Quantum bond vibrations in an acyclic C₁₀H₁₂⁺ skeleton

In a Su–Schrieffer–Heeger model without Coulomb terms, 9 π electrons in all, each of spin ½, move on 10 carbon atoms, bonded along 1–2–3–4–5–6–7–8, 3–10, 6–9. The one-electron matrix h has −t on each of the 9 bonds, and each t is the coordinate of its own untruncated oscillator, with the potential (t − 1)²/κ and the quantum ω. In units of an unstrained bond's hopping, κ = 0.6 and ω = 0.05. Enclose the ground energy E, counted from the free oscillators' zero-point energy.

Bounds are rounded outwards (lower ones down, upper ones up), and both terms of a bond's energy are rounded so as to lower it. The tables' gaps come from the printed numbers.

At t = 1, det(x + h) = (x − 1)(x + 1)(x⁴ − 4x² − x + 1)(x⁴ − 4x² + x + 1). The occupied Hückel levels are −2.061, −1.764, −1.000, −0.694, −0.396, the last singly, which before rounding give −11.435. A Lewis structure that doubles 1–2, 3–10, 4–5, 6–9, at t = 1.6, gives E ≤ −4·2.6 = −10.4.

At any geometry the electrons' energy is at least −tr|X| − μ, with X = h − μ, and tr|X| ≤ tr(A + XA⁻¹X)/2 for every matrix A > 0. That is quadratic in the t's, so H lies above a set of softened harmonic oscillators. For μ = 0 and a diagonal A, each atom adds −A/2. A bond gains −ct², with c the mean of 1/A on its two atoms, and its ground energy is −c/(1 − κc) + (ω/2)(√(1 − κc) − 1).
A = 1.9, as in McClelland's bound, gives E ≥ −10·0.95 − 9(0.7693 + 0.0044) = −16.4633. Better, take A = 1.5 on the four atoms with one bond, 2 on the four atoms with two bonds and 2.4 on the two atoms with three bonds:
two bonds of type 1–2: c = 7/12, 1 − κc = 13/20, energy −0.8975 − 0.0049
two bonds of type 1–3: c = 13/24, 1 − κc = 27/40, energy −0.8025 − 0.0045
one bond of type 2–2: c = 1/2, 1 − κc = 7/10, energy −0.7143 − 0.0041
four bonds of type 2–3: c = 11/24, 1 − κc = 29/40, energy −0.6322 − 0.0038
So E ≥ −(4·1.5 + 4·2 + 2·2.4)/2 − 2·0.9024 − 2·0.807 − 1·0.7184 − 4·0.636 = −16.0812.

From above, relaxing the bonds to t = 1 + κp, with p the bond order, moves the levels to −2.77, −2.39, −1.51, −1.11, −0.63, at an elastic cost of 2.388. From the unrounded levels, that determinant gives E ≤ −13.797, and mixing in states with one phonon and one electron–hole pair gives E ≤ −13.811 (20 ms). The tables give upper minus lower bound relative to the upper bound's gain over Hückel, here 2.376. The choice A = |X|, with μ at the Fermi level, makes the inequality exact at one geometry, but here μ lies on the half-filled level, so |X| is singular. The first two rows are worked above, and the last bound is a separate certificate with a full matrix A.
A | E ≥ | gap
a number | −16.4633 | 112%
by number of bonds | −16.0812 | 96%
optimized (70 ms) | −14.002 | 8.0%

The optimized A leaves frequencies of 0.14, 0.24, 0.50, 0.60, 0.61, 0.74, 0.77, 0.83, 0.84 times ω. Against the determinant it loses 0.205, 54% of that in the potential's minimum and 46% in zero-point energy, while the phonon admixture gains 0.014. Uncertified:
bonds | relaxed t | mean t in the lower bound
1–2, 7–8 | 1.55 | 1.55
2–3, 6–7 | 1.22 | 1.22
3–4, 5–6 | 1.30 | 1.29
3–10, 6–9 | 1.44 | 1.43
4–5 | 1.42 | 1.42

one change | range of relaxed t | E ≥, optimized A | E ≤ | gap
ω = 0.03 | as above | −13.964 | −13.806 | 6.7%
ω = 0.3 | as above | −14.388 | −13.868 | 21%
ω = 0.5 | as above | −14.641 | −13.905 | 30%
ω = 1 | as above | −15.196 | −13.977 | 48%
κ = 0.1 | 1.04 to 1.09 | −11.882 | −11.828 | 14%
κ = 0.2 | 1.08 to 1.18 | −12.306 | −12.222 | 11%
κ = 0.3 | 1.12 to 1.27 | −12.728 | −12.617 | 9.4%
κ = 1.2 | 1.38 to 2.13 | −16.615 | −16.225 | 8.1%
κ = 1.5 | 1.45 to 2.42 | −17.952 | −17.443 | 8.5%